A ladder of bounds on the lowest ¹Σg⁺, ³Σu⁺ and ¹Σu⁺ levels of two electrons on three charges 2/3 (line, R = 2 bohr)

Two electrons move in the continuum around fixed point charges: X(1), X(2) and X(3) lie on a line in that order, with spacing R, where R = 2. In atomic units Ĥ = h₁ + h₂ + 1/r₁₂, with h = −∇²/2 − (2/3)/r_X(1) − (2/3)/r_X(2) − (2/3)/r_X(3). Energies omit the Coulomb energy among the centres, 2·(4/9)/2 + (4/9)/4 ≈ 0.556. The point group is D∞h, of whose rotations about the z axis only multiples of 45° are used to sort the states. In each of the sectors ¹Σg⁺ (totally symmetric), ³Σu⁺ (transforming like z) and ¹Σu⁺, the levels are E₀ ≤ E₁ ≤ …, with each multiplet counted once. Enclose E₀.

Bounds are rounded outwards (lower ones and ρ down, upper ones up). Percentage gaps come from the printed numbers.

The simplest bound unites the centres. With the hydrogen-like g_A = −∇²/2 − 2/r_A, h = (1/3)g_X(1) + (1/3)g_X(2) + (1/3)g_X(3), so dropping the repulsion and filling each g's shells gives at least −4 for singlets (1s²) and −2.5 for triplets (1s 2s). The states of h below −0.097 are counted by the eigenvalues above 1 of its Birman–Schwinger kernel. Expanding that in 1518 Sturmians, with a bound on the rest, shows that eigenvalue number 31 is at most 0.958, so there are only 30: 6×σg + 4×σu + 4×πu + 2×πg + 2×δg + δu + φu. Gaussian orbitals |i⟩ approximate those, and 3×σg + πg + δg + 2×σu + 2×πu more allow for correlation. Bounds on their residuals prove h ≥ Σ eᵢ|i⟩⟨i| − 0.097(1 − P), where P projects on all 43. These are the main ones used below, with their radius about the centre of charge, their mean inverse distance from each kind of centre (which shows where they sit) and their e:

orbital | √⟨r²⟩ | ⟨1/r_X(1)⟩ | ⟨1/r_X(2)⟩ | e
1σg | 1.92 | 0.53 | 0.80 | −0.8555
1σu | 2.80 | 0.57 | 0.44 | −0.5809
2σg | 4.49 | 0.31 | 0.41 | −0.3400
3σg | 4.9 | 0.30 | 0.26 | −0.2646
2σu | 6.7 | 0.22 | 0.20 | −0.2293
3σu | 9.0 | 0.14 | 0.13 | −0.1304
4σu | 12 | 0.12 | 0.11 | −0.1262

¹Σg⁺ has 9·10/2 (σg⊗σg) + 6·7/2 (σu⊗σu) + 6·7/2 (πu⊗πu) + 3·4/2 (πg⊗πg) + 3·4/2 (δg⊗δg) + 1·2/2 (δu⊗δu) + 1·2/2 (φu⊗φu) = 101 configurations. ³Σu⁺ has 9·6 (σg⊗σu) + 6·3 (πu⊗πg) + 3·1 (δg⊗δu) = 75 configurations. ¹Σu⁺ has 9·6 (σg⊗σu) + 6·3 (πu⊗πg) + 3·1 (δg⊗δu) = 75 configurations. Without repulsion a configuration has its bare energy, the sum of its e. A state with an electron outside P is only known to lie above −0.8555 − 0.097 = −0.9525, a ceiling on every bound from these orbitals. Bazley's projection restores part of the repulsion: by Cauchy–Schwarz, 1/r₁₂ is at least the operator that is (Q r₁₂ Q)⁻¹ on a set Q of configurations and 0 elsewhere, so that replacement lowers every level.

Alone in Q, a configuration is lifted by 1/⟨r₁₂⟩, which is less than its true ⟨1/r₁₂⟩, while the others stay at their bare energies. The lowest few are:

sector | configuration | bare | ⟨r₁₂⟩ | bare + 1/⟨r₁₂⟩ | ⟨1/r₁₂⟩
¹Σg⁺ | (1σg)² | −0.8555 − 0.8555 = −1.7110 | 2.460 | −1.30 | 0.537
¹Σg⁺ | 1σg 2σg | −0.8555 − 0.3400 = −1.1955 | 4.369 | −0.97 | 0.351
¹Σg⁺ | (1σu)² | −0.5809 − 0.5809 = −1.1618 | 3.541 | −0.88 | 0.408
¹Σg⁺ | 1σg 3σg | −0.8555 − 0.2646 = −1.1201 | 4.837 | −0.91 | 0.270
³Σu⁺ | 1σg 1σu | −0.8555 − 0.5809 = −1.4364 | 3.666 | −1.16 | 0.314
³Σu⁺ | 1σg 2σu | −0.8555 − 0.2293 = −1.0848 | 6.577 | −0.93 | 0.181
³Σu⁺ | 1σg 3σu | −0.8555 − 0.1304 = −0.9859 | 8.669 | −0.87 | 0.134
³Σu⁺ | 1σg 4σu | −0.8555 − 0.1262 = −0.9817 | 11.74 | −0.90 | 0.107
¹Σu⁺ | 1σg 1σu | −0.8555 − 0.5809 = −1.4364 | 2.541 | −1.04 | 0.521
¹Σu⁺ | 1σg 2σu | −0.8555 − 0.2293 = −1.0848 | 6.540 | −0.93 | 0.203
¹Σu⁺ | 1σg 3σu | −0.8555 − 0.1304 = −0.9859 | 8.668 | −0.87 | 0.135
¹Σu⁺ | 1σg 4σu | −0.8555 − 0.1262 = −0.9817 | 11.73 | −0.90 | 0.115

With Q made of all configurations of the lowest orbitals (20 s in all), each sector's first two levels are bounded as follows:

orbitals | size of Q in ¹Σg⁺ | E₀ ≥ | E₁ ≥ | size of Q in ³Σu⁺ | E₀ ≥ | E₁ ≥ | size of Q in ¹Σu⁺ | E₀ ≥ | E₁ ≥
1 | 1 | −1.3045 | −1.1955 | 0 | −1.4364 | −1.0848 | 0 | −1.4364 | −1.0848
2 | 2 | −1.2996 | −1.1955 | 1 | −1.1637 | −1.0848 | 1 | −1.0848 | −1.0429
4 | 3 | −1.2969 | −1.1955 | 1 | −1.1637 | −1.0848 | 1 | −1.0848 | −1.0429
5 | 5 | −1.2912 | −1.1201 | 2 | −1.1573 | −1.0848 | 2 | −1.0848 | −1.0426
7 | 10 | −1.2906 | −1.0255 | 6 | −1.1553 | −0.9859 | 6 | −1.0437 | −0.9859
13 | 14 | −1.2896 | −1.0255 | 8 | −1.1548 | −0.9859 | 8 | −1.0419 | −0.9859
18 | 29 | −1.2884 | −0.9622 | 18 | −1.1539 | −0.9817 | 18 | −1.0414 | −0.9817
30 | 49 | −1.2873 | −0.9619 | 34 | −1.1531 | ceiling | 34 | −1.0406 | ceiling
36 | 67 | −1.2854 | −0.9614 | 50 | −1.1500 | ceiling | 50 | −1.0347 | ceiling
43 | 101 | −1.2756 | −0.9588 | 75 | −1.1471 | ceiling | 75 | −1.0303 | ceiling

For a normalized ψ of K symmetrized correlated Gaussians, λ = ⟨Ĥ⟩ is an upper bound and r = (Ĥ − λ)ψ is the residual. If λ < ρ ≤ E₁, then (Ĥ − E₀)(Ĥ − ρ) ≥ 0, which gives Temple's E₀ ≥ λ − ‖r‖²/(ρ − λ). Even with half its kinetic energy, h is certified to stay above −1.16. So with T the electrons' kinetic energy and any s > 0, Ĥ + c ≥ (T + s)/2 for c = 2.32 + s/2. Dividing the product by Ĥ + c discounts the residual's short wavelengths, and gives the weighted bound E₀ ≥ λ − μ(ρ + c)/(ρ − λ) for a certified μ ≥ 2⟨r|(T + s)⁻¹|r⟩. Both norms are rounded up far enough to cover the rounding of λ.

¹Σg⁺ has ρ = −0.959, s = 0.5 and c = 2.57:

K | λ | ‖r‖² | μ | Temple's bound | weighted bound | seconds
4 | −1.254 | 0.192 | 0.0278 | −1.905 | −1.406 | 0.2
8 | −1.2635 | 0.115 | 0.00811 | −1.642 | −1.3065 | 0.5
16 | −1.26632 | 0.0644 | 0.00149 | −1.476 | −1.27414 | 1.2
32 | −1.266832 | 0.0273 | 0.000190 | −1.3556 | −1.267827 | 2.5
64 | −1.2668975 | 0.00866 | 1.70×10⁻⁵ | −1.2951 | −1.2669865 | 6.1
128 | −1.26690328 | 0.00439 | 1.45×10⁻⁶ | −1.2812 | −1.26691087 | 19
256 | −1.266903740 | 0.00178 | 1.55×10⁻⁷ | −1.27269 | −1.266904551 | 63

In the last row ρ − λ = 0.307903740, so the weighted bound subtracts 1.55×10⁻⁷·1.611/0.307903740 ≤ 0.000000811.

³Σu⁺ has ρ = −0.953, s = 0.5 and c = 2.57:

K | λ | ‖r‖² | μ | Temple's bound | weighted bound | seconds
4 | −1.136 | 0.143 | 0.0175 | −1.918 | −1.291 | 0.1
8 | −1.1422 | 0.0918 | 0.00620 | −1.628 | −1.1952 | 0.4
16 | −1.1444 | 0.0526 | 0.00132 | −1.420 | −1.1556 | 0.8
32 | −1.14494 | 0.0230 | 0.000152 | −1.265 | −1.14623 | 2.0
64 | −1.144994 | 0.00779 | 1.29×10⁻⁵ | −1.1856 | −1.145103 | 5.5
128 | −1.14499860 | 0.00306 | 1.09×10⁻⁶ | −1.1610 | −1.14500778 | 17
256 | −1.14499894 | 0.00140 | 1.44×10⁻⁷ | −1.15230 | −1.14500016 | 69

In the last row ρ − λ = 0.19199894, so the weighted bound subtracts 1.44×10⁻⁷·1.617/0.19199894 ≤ 0.00000122.

¹Σu⁺ has ρ = −0.953, s = 0.5 and c = 2.57:

K | λ | ‖r‖² | μ | Temple's bound | weighted bound | seconds
4 | −0.999 | 0.184 | 0.0456 | −5.00 | −2.602 | 0.3
8 | −1.016 | 0.115 | 0.0127 | −2.85 | −1.342 | 0.6
16 | −1.0207 | 0.0696 | 0.00302 | −2.05 | −1.0929 | 1.3
32 | −1.0219 | 0.0355 | 0.000506 | −1.538 | −1.0338 | 2.6
64 | −1.02216 | 0.0132 | 4.54×10⁻⁵ | −1.214 | −1.02323 | 7.1
128 | −1.022180 | 0.00475 | 4.39×10⁻⁶ | −1.0909 | −1.022283 | 20
256 | −1.0221819 | 0.00211 | 4.86×10⁻⁷ | −1.0527 | −1.0221933 | 67

In the last row ρ − λ = 0.0691819, so the weighted bound subtracts 4.86×10⁻⁷·1.617/0.0691819 ≤ 0.0000114.

Here are the lower bounds together. In brackets is each one's gap to the best upper bound, relative to the ionization energy (the ion's ground energy, from a separate trial function, less this level's upper bound: −0.855 + 1.266 = 0.411 for ¹Σg⁺, −0.855 + 1.144 = 0.289 for ³Σu⁺, −0.855 + 1.022 = 0.167 for ¹Σu⁺).

method | ¹Σg⁺ | ³Σu⁺ | ¹Σu⁺
united centres | −4 (665%) | −2.5 (469%) | −4 (1783%)
bare | −1.7110 (108%) | −1.4364 (101%) | −1.4364 (248%)
Bazley, one configuration | −1.3045 (9.1%) | −1.1637 (6.5%) | −1.0848 (37%)
Bazley, 43 orbitals | −1.2756 (2.1%) | −1.1471 (0.73%) | −1.0303 (4.9%)
Temple | −1.27269 (1.4%) | −1.15230 (2.5%) | −1.0527 (18%)
weighted | −1.266904551 (0.00020%) | −1.14500016 (0.00042%) | −1.0221933 (0.0068%)
E₀ ∈ | [−1.266904551, −1.266903740] | [−1.14500016, −1.14499894] | [−1.0221933, −1.0221819]

³Σu⁺ − ¹Σg⁺ is in [0.121903580, 0.121905611], and the first row whose bound on ³Σu⁺ proves that order is "Bazley, one configuration". ¹Σu⁺ − ¹Σg⁺ is in [0.244710440, 0.244722651], and the first row whose bound on ¹Σu⁺ proves that order is "Bazley, one configuration". Adding at most 0.556 for the centres puts ¹Σg⁺ below −0.710, at least 0.265 below separated centres with one 1s electron on a charge 2/3 and one 1s electron on another charge 2/3 (−2/9 − 2/9 = −4/9), which is not the only way to break up. Adding at most 0.556 for the centres puts ³Σu⁺ below −0.588, at least 0.143 below separated centres with one 1s electron on a charge 2/3 and one 1s electron on another charge 2/3. The lowest triplet is ³Σu⁺, as the same methods give ³Πu ≥ −0.9830, ³Σg⁺ ≥ −0.9798 and at least −0.9525 in every other sector. The last trial functions have these means, which are not bounds (Σ runs over the electrons, and equivalent centres are averaged):

state | kinetic energy | r₁₂ | 1/r₁₂ | Σ1/r_X(1) | Σ1/r_X(2)
¹Σg⁺ | 0.597 | 3.37 | 0.367 | 1.017 | 1.313
³Σu⁺ | 0.726 | 4.23 | 0.269 | 1.050 | 1.111
¹Σu⁺ | 0.596 | 4.23 | 0.307 | 0.881 | 1.126